Ground-state energy of soft matter on a line with the flat-topped repulsion exp(−(r/2.1)⁵)

Identical classical particles lie on a line at mean density 1, with the pair energy v(r) = exp(−(r/2.1)⁵). They may coincide. Bound e₀, the infimum of the energy per particle e over all periodic configurations, with any cell and any number of particles in it.

Bounds are rounded outwards (lower ones down, upper ones up) after allowing for numerical error, which can move even a round value. Unless stated otherwise, gaps come from the printed bounds.

Poisson summation gives, for any smooth and rapidly falling radial h,
e = [ĥ(0) − h(0)]/2 + ½ Σ n (v − h)(r) + ½ Σ m ĥ(k),
where n is the mean number of partners at distance r, m ≥ 0 is the Bragg intensity at |k| > 0 (1 for each reciprocal vector of a lattice), and transforms use exp(−2πik·x). The first term is Cohn and Kumar's bound if h ≤ v and ĥ ≥ 0. Numerically v̂(0) = 3.8563, and v̂ dips to −0.51 at k = 0.35, so h = v isn't allowed. The evenly spaced crystal has its first Bragg shell at 1.000, and putting that at the dip would take (1.000/0.35) = 2.9 particles per site.

The best trial crystal from a wider scan, and four of its rivals, with each pair on a site costing v(0) = 1. Both v and e use the unrounded r, and e covers all shells, with the tail bounded.
crystal | per site | first three r (n) on other sites | v(r) | e, at most
evenly spaced | 3 | 3 (6), 6 (6), 9 (6) | 0.00261, <10⁻¹², <10⁻¹² | 1.0079
evenly spaced | 2 | 2 (4), 4 (4), 6 (4) | 0.457, 1.3×10⁻¹¹, <10⁻¹² | 1.414
evenly spaced | 1 | 1 (2), 2 (2), 3 (2) | 0.976, 0.457, 0.00261 | 1.436
evenly spaced | 4 | 4 (8), 8 (8), 12 (8) | 1.3×10⁻¹¹, <10⁻¹², <10⁻¹² | 1.501
evenly spaced | 5 | 5 (10), 10 (10), 15 (10) | <10⁻¹², <10⁻¹², <10⁻¹² | 2.01
Thick alternating slabs of two crystals do better: evenly spaced with 3 per site (volume 0.92 per particle, e ≤ 1.0595) and evenly spaced with 2 per site (volume 1.3 per particle, e ≤ 0.6091). The lever rule gives them 15/19 and 4/19 of the particles, so e₀ ≤ 0.9647.

A certificate of degree 3. With x = 0.12πr² and y = πk²/0.12, the transform takes x, x², x³ times e⁻ˣ to 0.5 − y, 0.75 − 3y + y², 1.875 − 11.25y + 7.5y² − y³ times 0.12^(−1/2) e⁻ʸ. So
h = (0.9995 + 0.1176x + 0.09233x² − 0.07502x³) e⁻ˣ has
ĥ = 0.12^(−1/2) (0.986885 + 0.449385y − 0.47032y² + 0.07502y³) e⁻ʸ.
Interval arithmetic proves h ≤ v and ĥ ≥ 0. It's nearly tight at r = 0 (v = 1.000, h = 0.9995), r = 2.69 (v = 0.03178, h = 0.03166) and k = 0.37 (ĥ = 0.00079). With ĥ(0) = 2.8489 it gives e₀ ≥ 0.924.

Higher degrees, verified in the same way, with the best of five widths. Gaps are relative to the correlation energy, 0.9635, by which the upper bound undercuts the 1.9282 of uncorrelated particles. The shells (uncertified) are the first with a weight over 0.001 in the relaxed optimum, the cheapest n, m ≥ 0 that obey Poisson's formula to that degree. No configuration need have them.
degree | x/πr² | r (n) | k (m) | lower bound | gap | seconds (for that width)
3 | 0.12 | 0 (1.68), 2.692 (5.45) | 0.375 (2.04) | 0.9261 | 4.0% | 0.05
7 | 0.12 | 0 (1.7), 2.697 (5.39), 5.395 (5.4) | 0.371 (2), 0.742 (2.01) | 0.9304 | 3.6% | 0.07
15 | 0.06 | 0 (1.7), 2.697 (5.39), 5.395 (5.39) | 0.371 (2), 0.741 (2) | 0.9304 | 3.6% | 0.1
Degrees 27 and 41 gave no better verified bound. So 0.9304 ≤ e₀ ≤ 0.9647.

The gap, from unrounded values, shell by shell in the best trial state (within a slab, m is multiplied by its density):
crystal, per site | shell | n or m | share of gap
evenly spaced, 3 | r = 0 | 2 | under 0.1%
evenly spaced, 3 | r = 2.76 | 6 | 6.0%
evenly spaced, 3 | k = 0.362 | 2.17 | 0.6%
evenly spaced, 3 | k = 0.725 | 2.17 | 0.1%
evenly spaced, 2 | r = 0 | 1 | under 0.1%
evenly spaced, 2 | r = 2.6 | 4 | 3.4%
evenly spaced, 2 | k = 0.385 | 1.54 | under 0.1%
evenly spaced, 2 | k = 0.769 | 1.54 | under 0.1%
The density difference between the slabs, which is intensity near k = 0, supplies 84.0%. Farther shells supply 5.9%.

The last h also proves e₀ ≥ 1.4304ρ − 0.5 at every density ρ. If no two particles are closer than r₀, h ≤ v is only needed beyond it, and degree 41 gives e ≥ 0.9379 for r₀ = 0.1, e ≥ 0.9597 for r₀ = 0.2 and e ≥ 0.9949 for r₀ = 0.3. So no configuration that keeps all particles 0.3 apart can reach e₀.

The relaxed optimum ignores that particles are indivisible. Its shells, unrounded, give the count X in a random interval of length 2.7 the variance 0.008, but an integer with that mean has at least 0.21. Averaging (X − 2)(X − 3) ≥ 0 gives Yamada's condition Σ n γ(r) ≥ 4.8, where γ is the overlap of two such windows, which ends at r = 2.7. So h + λγ ≤ v adds 2.4λ to the bound. With λ ≈ 0.12 and a new h of degree 15, 0.9365 ≤ e₀ ≤ 0.9647, which closes 18% of the gap. The first shells move to r (n) = 0 (1.71), 2.626 (2.51), 2.792 (2.94), 5.431 (5.42).